Free energy of the three-state Potts ferromagnet on the kagome lattice

The infinite kagome lattice has sites A, B and C in each cell (x,y). The bonds are A–B, A–B(−1,0), A–C, A–C(0,−1), B–C, B–C(1,−1) and their translates, where a bare letter means cell 0. Each site has one of the colours a, b, c, and δᵢⱼ is 1 for equal colours and 0 otherwise. The Boltzmann weight has a factor 2^δᵢⱼ for each bond. Z sums these weights on a box of N sites with free boundaries. Bound p = lim (ln Z)/N, which is −βf per site.

Bounds are rounded outwards (lower ones down, upper ones up). Gaps and percentages come from the printed numbers.

The best product state found is uniform. By Gibbs–Bogoliubov, p is at least any state's entropy plus its mean log weight, here ln 3 + (2/3) ln 2, so p ≥ 1.5607.

Order the sites by y, then x, then letter, and write the weight as a product of one factor W per site, which depends on that site and on a few earlier ones, its shield. Summing over the last site turns its W into a number R(shield), and so on backwards, so each site multiplies Z by between min R and max R. Moving a positive factor from some sites in one W to their translates in another leaves p unchanged, and can make R more even. Each site is numbered 0, and its shield 1, 2, … is the first k of its list.
A: B(−1,0), C(0,−1), C(1,−1), C(−1,0), C(2,−1), C(−2,0), C(3,−1), C(−3,0)
B: A, C(1,−1), C(2,−1), C(−1,0), C(3,−1), C(−2,0), C(4,−1), C(−3,0)
C: B, A, C(−1,0), C(2,−1), C(−2,0), C(1,−1), C(3,−1), C(−3,0)
Shield states are listed up to permuting the colours.

With nothing moved, only the sites that interact with site 0 matter.
A: W = 2^(δ₀₁ + δ₀₂), so R(aa) = 4 + 2 = 6, R(ab) = 2×2 + 1 = 5.
B: W = 2^(δ₀₁ + δ₀₂), so R(aa) = 4 + 2 = 6, R(ab) = 2×2 + 1 = 5.
C: W = 2^(δ₀₁ + δ₀₂), so R(aa) = 4 + 2 = 6, R(ab) = 2×2 + 1 = 5.
Hence 5 × 5 × 5 ≤ e^(3p) ≤ 6 × 6 × 6, and 1.609 ≤ p ≤ 1.792.

At k = 2, move factors from 1,2 of A to 0,2 of B and 1,2 of C to 0,1 of B.
A: W = 2^(δ₀₁ + δ₀₂) · (5/6)^δ₁₂, and R = 10/3 + 2×5/6 = 5 always.
B: W = 2^(δ₀₁ + δ₀₂) · (6/5)^(δ₀₁ + δ₀₂), so R(aa) = 144/25 + 2 = 194/25, R(ab) = 2×12/5 + 1 = 29/5.
C: W = 2^(δ₀₁ + δ₀₂) · (5/6)^δ₁₂, and R = 10/3 + 2×5/6 = 5 always.
Hence 5 × 29/5 × 5 ≤ e^(3p) ≤ 5 × 194/25 × 5, and 1.658 ≤ p ≤ 1.756.

At k = 3, move factors from 1,2 of A to 0,2 of B; 1,3 of A to 0,3 of B; 2,3 of A to 3,0 of C; 1,2 of B to 0,3 of A; 2,3 of B to 3,0 of C and 1,2 of C to 0,1 of B.
A: W = 2^(δ₀₁ + δ₀₂) · (56/67)^δ₁₂ · (55/59)^(δ₁₃ + δ₂₃) · (83/62)^δ₀₃, so R(aaa) = 3.8894 + 2×0.7263 = 5.342, R(aab) = 3.343 + 1.119 + 0.836 = 5.298, R(aba) = R(abb) = 2.4959 + 1.8644 + 0.9322 ≈ 5.293, R(abc) = 2×2.000 + 1.339 = 5.339.
B: W = 2^(δ₀₁ + δ₀₂) · (67/56)^δ₀₂ · (59/55)^δ₀₃ · (62/83)^δ₁₂ · (46/47)^δ₂₃ · (49/41)^δ₀₁, so R(aaa) = 4.486 + 2×0.731 = 5.948, R(aab) = 4.2724 + 0.8013 + 0.7470 ≈ 5.821, R(aba) = 2.564 + 2.393 + 1 = 5.957, R(abb) = 2.339 + 2.512 + 0.979 = 5.830, R(abc) = 2.390 + 2.393 + 1.073 = 5.856.
C: W = 2^(δ₀₁ + δ₀₂) · (59/55)^δ₀₃ · (47/46)^δ₀₃ · (41/49)^δ₁₂, so R(aaa) = 3.668 + 2×0.837 = 5.342, R(aab) = 3.347 + 0.917 + 0.837 = 5.101, R(aba) = R(abb) = 2.192 + 2.000 + 1 = 5.192, R(abc) = 2×2.000 + 1.096 = 5.096.
Hence, rounding outwards, 5.292 × 5.820 × 5.096 ≤ e^(3p) ≤ 5.343 × 5.957 × 5.342, and 1.685 ≤ p ≤ 1.712.

Next, arbitrary moved factors are optimized for each side separately, the lower one by a local search. The upper bound is then the Markov entropy decomposition, which replaces the entropy per site by that of a site given its shield. Gaps are relative to Δ = p − 1.5607, the gain over uniformly random states, which is 0.135 at the midpoint of the best bounds.
k | shield states | p ≥ | p ≤ | gap/Δ | time
2 | 6 | 1.658 | 1.756 | 73% | 0.05 s
3 | 15 | 1.687 | 1.706 | 14% | 0.06 s
4 | 42 | 1.6915 | 1.7015 | 7.4% | 0.08 s
5 | 123 | 1.6937 | 1.6976 | 2.9% | 0.1 s
6 | 366 | 1.6947 | 1.6960 | 0.96% | 0.2 s
7 | 1,095 | 1.69508 | 1.69538 | 0.22% | 1 s
8 | 3,282 | 1.69515 | 1.69531 | 0.12% | 15 s

Adding C(1,−1) for A, C(2,−1) for B and C(−1,0) for C at k = 3 divides the gap by 5.2, while adding C(−1,0) for A, C(−1,0) for B and C(2,−1) for C at k = 4 removes 47% of it. The Bethe approximation, 1.6740, lies 16% of Δ below the best lower bound. At k = 6, the upper bound is 1.792 with nothing moved, no better with one-site factors, 1.6989 with pairs, 1.6961 with triples and 1.6960 with four-site factors, as with all factors.

The local distribution that attains the k = 8 upper bound has, uncertified, ⟨δᵢⱼ⟩ = 0.550, against 0.333 in the product state. With the weight 2^(δᵢⱼ) changed to w^(δᵢⱼ), the bounds on p are these.
w | product state ≥ | k = 6 ≥ | k = 6 ≤
5/4 | 1.247 | 1.25930442 | 1.25930476
3/2 | 1.368 | 1.410796 | 1.410818
5/3 | 1.439 | 1.50795 | 1.50807
2 | 1.560 | 1.6947 | 1.6960
5/2 | 1.891 | 1.959 | 1.971
3 | 2.223 | 2.234 | 2.252
5 | 3.221 | 3.22250 | 3.22296